Cutting an 11-site piece of the triangular lattice into fragments: lower bounds in the attractive Hubbard model

The sites, with one orbital each, lie on a triangular grid:

   1   2   3
 4   5   6   7   8
   9          10
    11

The 17 nearest-neighbour bonds are 1–2–3, 4–5–6–7–8, 1–4, 1–5, 2–5, 2–6, 3–6, 3–7, 4–9, 5–9, 7–10, 8–10 and 9–11. The Hamiltonian is H = −t Σ hᵢⱼ + U Σ nᵢ↑nᵢ↓, where hᵢⱼ = Σσ (c†ᵢσ cⱼσ + h.c.) hops along a bond. Here t = 1 and U = −2, so energies are in units of t.

We bound E₀, the lowest energy of this finite lattice model with 10 electrons, using interacting pieces of at most six sites.

Bounds are rounded outwards (lower ones down, upper ones up). Gaps and percentages come from the printed numbers.

From above, the best determinant found gives −20.999 and a Lanczos vector of spin 0 over 213,444 determinants gives E₀ ≤ −21.554, with a hopping energy of −15.3. For a lower bound, put xᵢ = nᵢ − 1 and qᵢ = xᵢ²/2. Since Σxᵢ = −1, the on-site terms equal −2Σqᵢ + 1, and any multiple μ(Σxᵢ + 1) can be subtracted. If H is cut into pieces, E₀ is at least the sum of their lowest eigenvalues, each taken over all electron numbers N and spins S (Anderson's bound).

Start with the bonds. Each term is shared equally among those of the 17 pieces that contain it. Here μ = −1.2, which leaves a constant of 2.2. Like pieces share a row.

piece | how many | N, S | energy ≥
−h₁₂ − (2/3)q₁ − 0.5q₂ + 0.4x₁ + 0.3x₂ | 4 | 2, 0 | −2.317
−h₁₄ − (2/3)(q₁ + q₄) + 0.4(x₁ + x₄) | 2 | 2, 0 | −2.361
−h₁₅ − (2/3)q₁ − 0.4q₅ + 0.4x₁ + 0.24x₅ | 3 | 2, 0 | −2.293
−h₂₅ − 0.5q₂ − 0.4q₅ + 0.3x₂ + 0.24x₅ | 2 | 2, 0 | −2.239
−h₂₆ − 0.5(q₂ + q₆) + 0.3(x₂ + x₆) | 2 | 2, 0 | −2.266
−h₇₈ − 0.5q₇ − q₈ + 0.3x₇ + 0.6x₈ | 2 | 2, 0 | −2.442
−h₈,₁₀ − (q₈ + q₁₀) + 0.6(x₈ + x₁₀) | 1 | 2, 0 | −2.562
−h₉,₁₁ − (2/3)q₉ − 2q₁₁ + 0.4x₉ + 1.2x₁₁ | 1 | 2, 0 | −3.031

So E₀ ≥ 2.2 − 4×2.317 − 2×2.361 − 3×2.293 − 2×2.239 − 2×2.266 − 2×2.442 − 2.562 − 3.031 = −38.156. The pieces' ground states disagree: ⟨q₉⟩ is 0.285 in {5, 9} but 0.369 in {9, 11} (the symmetry-averaged trial state has 0.313). Moving a little of a term to the piece where it contributes the higher energy raises the sum.

The next table tunes the shares, then adds a free-electron piece that spans the whole graph (its minimum is −Σ|one-electron levels|), and then lets overlapping pieces trade terms Sᵢ·Sⱼ, xᵢxⱼ and longer hops that cancel in the sum. Each entry has its own tuned μ. A piece that lies inside a larger one is dropped. A linking piece is a bond that those rings miss, with its neighbours if that makes at most six.

pieces | how many | sites in each | equal | tuned | free piece | trades | gap/hopping energy | seconds
bonds | 17 | 2 | −38.11 | −37.77 | −24.57 | −24.57 | 20% | 2.7
stars (a site and its neighbours) | 5 | 4–6 | −24.11 | −22.55 | −22.41 | −22.11 | 3.6% | 7.6
connected triples | 28 | 3 | −29.76 | −26.85 | −23.58 | −23.52 | 13% | 9.8
connected sets of four | 45 | 4 | −28.79 | −23.44 | −22.90 | −22.75 | 7.8% | 49
fused triangles (joined in pairs where they share a bond) with linking pieces | 7 | 3–4 | −25.13 | −23.83 | −23.00 | −22.89 | 8.7% | 2.3

For the stars, the three steps remove 61%, 5% and 12% of the equal shares' gap.

Here is a whole certificate on the stars, with the shares from the column “free piece” rounded. Here μ = 0.26, which leaves a constant of 0.74. A piece's slack is its mean in the trial state less its bound.

piece | copies | N, S | energy ≥ | slack
−0.04(h₁₂ + h₂₃) − 0.01h₁₅ − 0.02(h₂₅ + h₃₆ + h₅₆) − 0.03h₂₆ − 0.01q₁ − 0.2q₂ − 0.04q₃ + 0.01q₅ − 0.05q₆ + 0.01(x₁ + x₃) − 0.01x₂ | 1 | 2, 0 | −0.266 | 0.020
−0.64h₁₂ − 0.67(h₁₄ + h₁₅) − 0.53h₂₅ − 0.15h₂₆ − 0.77h₄₅ − 0.36h₄₉ − 0.28h₅₆ − 0.39h₅₉ − 1.99q₁ − 1.41q₂ − 1.98q₄ − 2.09q₅ + 0.09q₆ − 0.28q₉ − 0.24x₁ − 0.07x₂ − 0.18x₄ − 0.26x₅ + 0.09x₆ − 0.06x₉ | 1 | 6, 0 | −6.352 | 0.214
−0.48h₂₃ − 0.09h₂₅ − 0.37(h₂₆ + h₆₇) − 0.65h₃₆ − 0.3h₃₇ − 0.33h₅₆ − 0.39q₂ − 1.96q₃ + 0.07q₅ − 2.04q₆ − 0.01q₇ − 0.08x₂ − 0.18(x₃ + x₆) + 0.07x₅ + 0.06x₇ | 1 | 3, 1/2 | −3.723 | 0.215
0.05h₃₆ − 0.28h₃₇ − 0.23h₆₇ − 0.76(h₇₈ + h₇,₁₀) − 0.91h₈,₁₀ − 1.99q₇ − 2(q₈ + q₁₀) + 0.07x₃ + 0.04x₆ − 0.27x₇ − 0.17(x₈ + x₁₀) | 1 | 4, 0 | −5.062 | 0.075
0.03h₄₅ − 0.33h₄₉ − 0.26h₅₉ − 0.76h₉,₁₁ − 0.02q₄ + 0.01q₅ − 1.72q₉ − 2q₁₁ + 0.04x₄ + 0.03x₅ − 0.15x₉ − 0.18x₁₁ | 1 | 4, 0 | −2.944 | 0.125
−0.32(h₁₂ + h₁₅) − 0.33h₁₄ − 0.48h₂₃ − 0.36h₂₅ − 0.45h₂₆ − 0.38h₃₆ − 0.42h₃₇ − 0.26h₄₅ − 0.31h₄₉ − 0.37h₅₆ − 0.35h₅₉ − 0.4h₆₇ − 0.24(h₇₈ + h₇,₁₀ + h₉,₁₁) − 0.09h₈,₁₀ − 0.03x₁ − 0.1(x₂ + x₅) − 0.16x₃ − 0.12x₄ − 0.21x₆ − 0.05(x₇ + x₉) − 0.09(x₈ + x₁₀) − 0.08x₁₁ | 1 | free | −4.812 | 0.216

So E₀ ≥ 0.74 − 0.266 − 6.352 − 3.723 − 5.062 − 2.944 − 4.812 = −22.419. The slacks add up to 0.865, which is this certificate's gap, and 25% of that lies in the free piece. The best entry in the table of all the cuts gives −22.11 ≤ E₀ ≤ −21.554.